Rydberg blockade on an 11-site patch of the Lieb lattice, at detuning Δ = −1

11 atoms sit on a square grid of spacing 1 (dots are empty):
  .  1  .  2  .
  3  4  5  6  7
  .  8  .  9  .
  . 10  . 11  .
A radius of 1.6 blockades 18 pairs: 1–3, 1–4, 1–5, 2–5, 2–6, 2–7, 3–4, 3–8, 4–5, 4–8, 5–6, 5–8, 5–9, 6–7, 6–9, 7–9, 8–10, 9–11. No such pair may be doubly excited. In units of half the Rabi frequency, H = −Σ σˣᵢ − Δk on the allowed configurations, where k counts excited atoms and Δ = −1. Bound the lowest energy E₀.

Bounds, including those on Hψ/ψ, ⟨k⟩ and the cliques' levels, are rounded outwards (lower ones down, upper ones up). Widths come from the printed bounds.

Keeping the blockade only inside the cliques {1,3,4}, {2,5,6}, {7,9}, {8,10}, {11} enlarges the space, which can only lower the energy. Each clique is then a superatom whose drive grows as √size, with lowest level −(−1 + √(1 + 4×3))/2 > −1.303, −(−1 + √(1 + 4×2))/2 = −1 and −(−1 + √(1 + 4×1))/2 > −0.619, so E₀ ≥ −2×1.303 − 2×1 − 0.619 = −5.225.

Off-diagonal elements are ≤ 0, so E₀ ≥ min Hψ/ψ for any ψ > 0 (Barta). The N(k) configurations with k excitations leave at most F(k) atoms free to be excited. Take ψ = 0.5ᵏ. Then Hψ/ψ (last column) is lowest for an excited set that leaves the most free:
k | N | such a set | its free atoms | F | −k/0.5 + k − 0.5F ≥
0 | 1 | {} | {1…11} | 11 | −5.5
1 | 11 | {10} | {1…7,9,11} | 9 | −5.5
2 | 37 | {10,11} | {1…7} | 7 | −5.5
3 | 46 | {3,10,11} | {2,5,6,7} | 4 | −5
4 | 20 | {3,5,7,10} | {11} | 1 | −4.5
5 | 1 | {3,5,7,10,11} | {} | 0 | −5
So this ψ gives E₀ ≥ −5.50. From above, ψ = 0.4ᵏ weights the rows by N×0.16ᵏ ≈ 1, 1.76, 0.947, 0.188, 0.0131, 0.000105. The unrounded weights give ⟨k⟩ ≥ 1.093, so E₀ ≤ −(−1 + 2/0.4)⟨k⟩ ≤ −4.37.

Now let ψ be any function of k. Barta gives E₀ ≥ −5.37 if every ratio r(k) = ψ(k+1)/ψ(k) has F(k)r(k) ≤ 5.37 + k − k/r(k−1). Rounding each down:
  r(0) = 5.37/11 → 0.488
  r(1) = (5.37 + 1 − 1/0.488)/9 → 0.48
  r(2) = (5.37 + 2 − 2/0.48)/7 → 0.457
  r(3) = (5.37 + 3 − 3/0.457)/4 → 0.451
  r(4) = (5.37 + 4 − 4/0.451)/1 → 0.5
and finally 5.37 + 5 − 5/0.5 ≈ 0.37 ≥ 0. This is a tridiagonal eigenproblem with squared off-diagonals (k+1)F(k) = 11, 18, 21, 16, 5. Rayleigh's upper bound replaces F(k) by its mean (k+1)N(k+1)/N(k), giving 11, 2²×37/11 ≈ 13.5, 3²×46/37 ≈ 11.2, 4²×20/46 ≈ 6.96, 5²×1/20 ≈ 1.25.

Or each excited atom brings its own factor:
atoms | neighbours | factor | true occupation ≈
10, 11 | 10: {8} | 0.58 | 0.22
1, 2 | 1: {3,4,5} | 0.44 | 0.12
3, 7 | 3: {1,4,8} | 0.46 | 0.11
4, 6 | 4: {1,3,5,8} | 0.36 | 0.08
8, 9 | 8: {3,4,5,10} | 0.44 | 0.07
5 | 5: {1,2,4,6,8,9} | 0.46 | 0.05
Of the 116 configurations, none is worse than the first of these three:
  {1,2,8,9} excited, none free: 4 − 4/0.44 ≥ −5.091
  {2,4,9,10} excited, none free: 4 − 2/0.44 − 1/0.36 − 1/0.58 ≥ −5.048
  none excited, all free: −4×0.44 − 3×0.46 − 2×0.36 − 2×0.58 ≥ −5.020
So E₀ ≥ −5.091, against −5.50 with one factor.

Barta's and Rayleigh's bounds, each optimized separately, with parameters counted after symmetry and widths relative to the 4.465 that driving provably gains:
  ψ(k), from the two tridiagonal eigenvalues (5 parameters): [−5.3672, −4.3857], 22%
  a factor per excited atom (6 parameters): [−5.0209, −4.4569], 13%
  × a function of k (10 parameters): [−4.7834, −4.4584], 7.3%
  × a factor per free atom (14 parameters): [−4.4892, −4.4649], 0.54%
  × pair factors at distance 2 in the blockade graph (23 parameters): [−4.4822, −4.4649], 0.39%
  eigenvector (all 116 configurations): [−4.4651, −4.4650]

Eigenvectors also give E₀ ≥ −4.1687 at Δ = −1.25 and −4.7951 at −0.75. By concavity in Δ, the ground state's ⟨k⟩ lies between 4(4.465 − 4.1687) = 1.1852 and 4(4.7951 − 4.465) = 1.3204.